The size of the ground state of a Coulomb potential with an exponential core, from energies alone

In the continuum in three dimensions, H = −½∇² + V(r) in atomic units, with V(r) = −1/r + 10e^(−2r). Without its wavefunction, bound the ground state's kinetic energy ⟨T⟩, ⟨r²⟩, ⟨1/r⟩, the probability P of r < 5, and the polarizability α, defined by the second-order shift −½αF² under a potential Fz. Each gap is relative to the middle of its interval.

Bounds are rounded outwards (lower ones down, upper ones up), and the least transition energy Δ is rounded down. Gaps and other percentages come from the printed numbers.

Validated node counts give −0.17103295 < E < −0.17103294 for the ground state, and put the lowest p level above −0.10611579. So every dipole transition costs at least Δ = 0.0649171. The Thomas–Reiche–Kuhn sum Σ(Eₙ − E)|⟨n|z|0⟩|² = 0.5 then gives ⟨r²⟩ ≤ 1.5/Δ ≤ 23.107 and ⟨T⟩ ≥ 3Δ/4 ≥ 0.048687 (Bertlmann–Martin).

For any f, the ground-state energy E(δ) of H + δf is concave in δ, with slope ⟨f⟩ at 0. So ⟨f⟩ lies between (E(δ) − E)/δ and (E − E(−δ))/δ, which need only lower bounds on E(±δ) and the upper bound on E. A numerical wavefunction was used to choose the size of δ, but any δ gives valid bounds.

For f = T, which changes the mass:
δ | E(δ) above | lower | E(−δ) above | upper | gap
0.1 | −0.165602 | 0.0543 | −0.176937 | 0.0591 | 8.5%
0.02 | −0.16991138 | 0.05607 | −0.17217337 | 0.05703 | 1.7%
0.004 | −0.17080715 | 0.05644 | −0.17125951 | 0.05665 | 0.37%

For f = r², H − δf is unbounded below, which gives no upper bound:
δ | E(δ) above | lower
0.0002 | −0.1666203 | 22.06
0.00004 | −0.17013059 | 22.55
0.000008 | −0.17085160 | 22.667

For f = 1/r:
δ | E(δ) above | lower | E(−δ) above | upper | gap
0.02 | −0.1655812 | 0.2725 | −0.1765535 | 0.2761 | 1.3%
0.004 | −0.16993709 | 0.27396 | −0.17213156 | 0.27466 | 0.26%
0.0008 | −0.17081356 | 0.27422 | −0.17125245 | 0.27439 | 0.062%

For P, f is 1 inside r = 5 and 0 outside:
δ | E(δ) above | lower | E(−δ) above | upper | gap
0.01 | −0.164370 | 0.666 | −0.177930 | 0.690 | 3.5%
0.002 | −0.16968091 | 0.6760 | −0.17239429 | 0.6807 | 0.69%
0.0004 | −0.17076179 | 0.67787 | −0.17130448 | 0.67885 | 0.14%

From ⟨T⟩ ≤ 0.05665, Heisenberg's inequality gives ⟨r²⟩ ≥ 1.125/⟨T⟩ ≥ 19.858, and its Coulomb version gives ⟨1/r⟩ ≤ √(⟨T⟩/0.5) ≤ 0.33661. The first is exact for a Gaussian and the second for an exponential. At the uncertified true values, ⟨T⟩ ≈ 0.056544, ⟨r²⟩ ≈ 22.696 and ⟨1/r⟩ ≈ 0.27431, these two inequalities miss by 12% and 23%, while the sum rule misses ⟨r²⟩ by 1.8% and ⟨T⟩ by 14%.

Altogether 22.667 ≤ ⟨r²⟩ ≤ 23.107. Since α = 2Σ|⟨n|z|0⟩|²/(Eₙ − E), Cauchy–Schwarz with the sum rule gives α ≥ ⟨r²⟩²/2.25 ≥ 228.3 (Kirkwood), and replacing each denominator by Δ gives α ≤ 2⟨r²⟩/(3Δ) ≤ 237.3.

The same steps for other parameters, each with its own small δ:
- V = −1/r + 0.5e^(−0.5r) has Δ = 0.17979 and 0.1348 ≤ ⟨T⟩ ≤ 0.3238, so 3.474 ≤ ⟨r²⟩ ≤ 8.344, which miss the uncertified 5.4081 by 36% and 54%. Concavity gives ⟨r²⟩ ≥ 5.355, so 12.7 ≤ α ≤ 31.0.
- V = −1/r + 0.5e^(−2r) has Δ = 0.31887 and 0.2391 ≤ ⟨T⟩ ≤ 0.4128, so 2.725 ≤ ⟨r²⟩ ≤ 4.705, which miss the uncertified 3.6238 by 25% and 30%. Concavity gives ⟨r²⟩ ≥ 3.602, so 5.76 ≤ α ≤ 9.84.
- V = −1/r + 2e^(−0.5r) has Δ = 0.0090418 and 0.006781 ≤ ⟨T⟩ ≤ 0.01062, so 105.9 ≤ ⟨r²⟩ ≤ 165.9, which miss the uncertified 153.05 by 31% and 8.4%. Concavity gives ⟨r²⟩ ≥ 152.9, so 10390 ≤ α ≤ 12233.
- V = −1/r + 2e^(−2r) has Δ = 0.19929 and 0.1494 ≤ ⟨T⟩ ≤ 0.2156, so 5.217 ≤ ⟨r²⟩ ≤ 7.527, which miss the uncertified 6.4118 by 19% and 17%. Concavity gives ⟨r²⟩ ≥ 6.367, so 18.0 ≤ α ≤ 25.2.
- V = −1/r + 10e^(−0.5r) has Δ = 0.0036188 and 0.002714 ≤ ⟨T⟩ ≤ 0.007371, so 152.6 ≤ ⟨r²⟩ ≤ 414.6, which miss the uncertified 345.87 by 56% and 20%. Concavity gives ⟨r²⟩ ≥ 345.7, so 53114 ≤ α ≤ 76379.